Band bottom of a rhombohedral array of dots and antidots with space group R3̄m

A particle in the infinite continuum has H = −∇²/(4π²) + V. The cell is spanned by two unit vectors 120° apart and a perpendicular one of length 3, with extra translations (2/3, 1/3, 1/3) and (1/3, 2/3, 2/3). With centres in fractional coordinates, V = 2 in balls of radius 0.15 centred at (0, 0, 1/3) and (0, 0, 2/3); V = −2 in balls of radius 0.21 centred at (0, 0, 0.1) and (0, 0, 0.9); and V = 0 elsewhere. Bound its least energy E₀.

Bounds are rounded outwards (lower ones down, upper ones up), and each term in a sum's upper bound is rounded up. Percentage widths come from the printed numbers.

The balls fill f = 6×(4π/3)×0.15³/(3×√3/2) ≈ 0.03265 and 6×(4π/3)×0.21³/(3×√3/2) ≈ 0.08959 of the cell. So ⟨V⟩ ≈ −0.1139, its variance is σ² ≈ 0.4760, and −2 ≤ E₀ ≤ −0.113. Wave vectors are listed in the reciprocal basis, so exp(2πi G·r) is periodic for integers G = (h, j, l) with j + l − h divisible by 3, and |G|² = (4/3)[h² + hj + j² + (1/12)l²]. The ground state is periodic, and every wave but the constant has kinetic energy t = |G|² ≥ 1. Temple's bound fails, since 1 − 2 doesn't exceed ⟨V⟩. Capping all those t at 1 lowers H to 1 + V minus the projector on the constant. So E is a lower bound if 1 + V − E is positive, with harmonic mean at least 1. At E = −1.154 that mean is 1/(0.03265/4.154 + 0.08959/0.154 + 0.87776/2.154) ≈ 1.0029.

The Fourier coefficients are V(G) = Σ V f F S, where F = 3(sin x − x cos x)/x³ at x = 2π|G| × radius, and S is the mean of exp(−2πi G·r) over the centres. Let w sum |V(G)|² over a set of equivalent G, so that by Parseval the w total σ². Off the constant, H ≥ t − 2, so by the Schur complement any E below −1 with Σ w/(t − 2 − E) ≤ ⟨V⟩ − E is a lower bound. Try E = −1.04, with F and w calculated from unrounded values:

G | count | t | x | F | S | w | w/(t − 0.96) ≤
(0, 0, 3) | 2 | 1 | 0.94, 1.32 | 0.914, 0.836 | 1, −0.309 | 0.022466 | 0.5617
(1, 0, 1) | 6 | 13/9 | 1.13, 1.59 | 0.877, 0.770 | −0.5, 0.809 | 0.1181 | 0.2438
(0, 1, 2) | 6 | 16/9 | 1.26, 1.76 | 0.851, 0.723 | −0.5, 0.309 | 0.02758 | 0.0338
(1, 0, 4) | 6 | 28/9 | 1.66, 2.33 | 0.750, 0.553 | −0.5, −0.809 | 0.0186 | 0.0087
(1, 1, 0) | 6 | 4 | 1.88, 2.64 | 0.687, 0.456 | 1, 1 | 0.00816 | 0.0027
(0, 0, 6) | 2 | 4 | 1.88, 2.64 | 0.687, 0.456 | 1, −0.809 | 0.02463 | 0.0082
(0, 1, 5) | 6 | 37/9 | 1.91, 2.68 | 0.679, 0.445 | −0.5, −1 | 0.0199 | 0.0064
(1, 1, 3) | 12 | 5 | 2.11, 2.95 | 0.621, 0.361 | 1, −0.309 | 0.04392 | 0.0109

The remaining 0.1926, or 40% of σ², has t ≥ 49/9 and adds at most 0.0430. The total, 0.9192, is under ⟨V⟩ − E ≥ 0.9261, so E₀ ≥ −1.04, which beats −1.154.

Now keep all waves below t = Λ, and write [g] for a function's matrix in them. Schur's bound subtracts ([V²] − [V]²)/(Λ − 2 − E) from [V]. Capping the kinetic energy at Λ replaces [V] by [1/(Λ + V − E)]⁻¹ − Λ + E, since a positive g is at least [1/g]⁻¹. Either way, E is a lower bound if t plus that matrix has no eigenvalue below E.

waves | Λ | Ritz (upper) | Schur | capped | width/(⟨V⟩ − E₀) | time
1 | 1 | −0.11 | −1.38 | −1.16 | 455% | 6 ms
15 | 28/9 | −0.23 | −0.57 | −0.48 | 108% | 7 ms
53 | 52/9 | −0.326 | −0.400 | −0.381 | 24% | 13 ms
139 | 12 | −0.341 | −0.359 | −0.357 | 6.9% | 40 ms
405 | 208/9 | −0.3434 | −0.3498 | −0.3494 | 2.6% | 0.3 s
1009 | 385/9 | −0.3446 | −0.3472 | −0.3471 | 1.1% | 2.8 s

So −0.3471 ≤ E₀ ≤ −0.3446. The table's percentages take ⟨V⟩ − E₀ as 0.2307. From 139 waves on, the width falls about as Λ^−1.5. The Ritz state has kinetic energy 0.32, and 0.58% and 34% of its weight in the two sets of balls, which fill 3.3% and 9.0%.

Second-order perturbation theory has Σw/t ≈ 0.0225 + 0.0818 + 0.0155 + 0.0060 + 0.0020 + 0.0062 + 0.0048 + 0.0088, plus at most 0.0354. Its energy, in [−0.297, −0.261], is provably too high.

At other strengths:

V scaled by | ⟨V⟩ | capped, one wave | E₀ from 405 waves
−1 | 0.114 | −1.060 | [−0.0341, −0.0299]
0.25 | −0.028 | −0.069 | [−0.0396, −0.0393]
1 | −0.114 | −1.154 | [−0.3494, −0.3434]
4 | −0.456 | −7.101 | [−4.680, −4.583]